Order of two Bloch levels at Γ in a hexagonal lattice with plane group p3m1

A particle in the infinite continuum has H = −∇² + V, with

V = −0.2 C₁ − 0.4 C₂ + 0.1 C₃
C₁ = cos x + cos y + cos(x − y)
C₂ = sin x − sin y − sin(x − y)
C₃ = sin 2x − sin 2y − sin(2x − 2y)

The coordinates are the phases bᵢ·r of the cell's reciprocal basis, so ∇² = ∂x² + ∂x∂y + ∂y², with energies in units of ħ²b₁²/2m. Reciprocal vectors G = (h, j) have integer entries, and |G|² = h² + hj + j².

At Bloch vector k = (0, 0), sector A is odd under (x, y) → (−x + y, y) and (−y, −x). Sector B is even under (−x + y, y) and (−x + y, −x). Bound their lowest levels, E_A and E_B, and Δ = E_B − E_A.

Bounds are rounded outwards (lower ones down, upper ones up), and each term in a sum's upper bound is rounded up. Percentages, and bounds on Δ for this V, come from the printed numbers.

Term by term V ≥ −(0.2×3 + 0.4×3 + 0.1×3) = −2.1, and subdividing the cell proves V ≥ v = −1.

Sector A has symmetrized waves of kinetic energy 3, 7, 7, …, of which four are needed.

function | kinetic energy t | mean square
f₁ = sin(2x − y) − sin(x − 2y) − sin(x + y) | 3 | 3/2
f₂ = cos(3x − 2y) − cos(3x − y) − cos(2x − 3y) + cos(2x + y) + cos(x − 3y) − cos(x + 2y) | 7 | 3
f₃ = sin(3x − 2y) + sin(3x − y) − sin(2x − 3y) − sin(2x + y) − sin(x − 3y) − sin(x + 2y) | 7 | 3
f₄ = cos(4x − 3y) − cos(4x − y) − cos(3x − 4y) + cos(3x + y) + cos(x − 4y) − cos(x + 3y) | 13 | 3

C₁f₁ = (1/2) f₃
C₂f₁ = (1/2) f₂
C₃f₁ = (1/2) f₂ + (1/2) f₄
Vf₁ = −0.15 f₂ − 0.1 f₃ + 0.05 f₄

So f₁ has energy θ = 3, and squared couplings (after normalization) w₂ = 0.15²×2 = 0.045, w₃ = 0.1²×2 = 0.02 and w₄ = 0.05²×2 = 0.005. W = V − v is nonnegative with mean 1 in f₁, so Cauchy–Schwarz gives W ≥ |Wf₁⟩⟨Wf₁|/⟨f₁, Wf₁⟩ (Aronszajn). This rank-one term lifts the lowest level of −∇² + v from 2 to at least E, for any E between that and the next level, 6, at which Σ w/(t + v − E) ≤ 1²/(E − 2) − 1. At E = 2.978 the left side is 0.065/3.022 + 0.005/9.022 ≤ 0.0216 + 0.0006 = 0.0222 and the right is at least 0.0224, so E_A ≥ 2.978. V averages 0.1 in f₂, so f₁ + u f₂ has energy (3 − 0.6 u + 14.2 u²)/(1 + 2 u²), and u = 0.036 gives E_A ≤ 2.990.

Sector B starts at t = 0, 1, 1, …, of which four are needed.

function | t | mean square
g₁ = 1 | 0 | 1
g₂ = cos x + cos y + cos(x − y) | 1 | 3/2
g₃ = sin x − sin y − sin(x − y) | 1 | 3/2
g₄ = sin 2x − sin 2y − sin(2x − 2y) | 4 | 3/2

C₁g₁ = g₂
C₂g₁ = g₃
C₃g₁ = g₄
Vg₁ = −0.2 g₂ − 0.4 g₃ + 0.1 g₄

Here θ = 0, and w₂ = 0.2²×(3/2) = 0.06, w₃ = 0.4²×(3/2) = 0.24 and w₄ = 0.1²×(3/2) = 0.015. Now W has mean 1, and E = −0.42 lies between −1 and 0. The sum is 0.3/0.42 + 0.015/3.42 ≤ 0.715 + 0.005 = 0.720, against 1²/0.58 − 1 ≥ 0.724, so E_B ≥ −0.42. V averages 0.2 in g₃, so g₁ + u g₃ has energy (−1.2 u + 1.8 u²)/(1 + 1.5 u²), and u = 0.29 gives E_B ≤ −0.17.

So far −3.41 ≤ Δ ≤ −3.148, which already puts B lower. Now let P project on a sector's n functions of least kinetic energy, listed above or not. Ritz's upper bound ignores the rest. Schur's lower bound keeps the couplings to them, but lowers V to −1 among them. Aronszajn's lowers W = V + 1 ≥ 0 to WP(PWP)⁻¹PW, and also bounds the second level, which Temple's inequality needs.

sector | n | Ritz (upper) | Schur | Aronszajn | Temple | (upper − best lower)/splitting | time
A | 1 | 3.000 | 2.977 | 2.978 | 2.976 | 0.69% | 11 ms
A | 3 | 2.98467 | 2.98420 | 2.98421 | 2.98359 | 0.014% | 16 ms
A | 8 | 2.98424798 | 2.98424699 | 2.98424700 | 2.98424356 | 3.1×10⁻⁵% | 3 ms
B | 1 | 0.00 | −0.55 | −0.42 | no bound | 13% | 3 ms
B | 3 | −0.182 | −0.200 | −0.198 | −0.238 | 0.50% | 3 ms
B | 8 | −0.194400 | −0.194458 | −0.194456 | −0.195090 | 0.0018% | 4 ms

Hence −3.17870398 ≤ Δ ≤ −3.17864700, and B is lower. Among all the levels at this k (uncertified), E_A is band 13 and E_B is band 1.

First-order perturbation theory gives Δ = −3. Second order gives 3 − 0.065/4 − 0.005/10 ≈ 2.98325 for A, which is provably too low, by about 0.031% of |Δ|. For B it gives 0 − 0.3/1 − 0.015/4 ≈ −0.30375, which is provably too low, by about 3.4% of |Δ|.

By Hellmann–Feynman, ⟨C⟩ is a level's slope in that term's amplitude. Every term has mean 0 in f₁ and g₁. The means in the converged states are uncertified, and the last column is proved.

term | mean in state A | in state B | Δ without the term
C₁ | 0.05 | 0.12 | [−3.24, −3.23]
C₂ | 0.07 | 0.72 | [−3.07, −3.06]
C₃ | 0.06 | −0.06 | [−3.17, −3.16]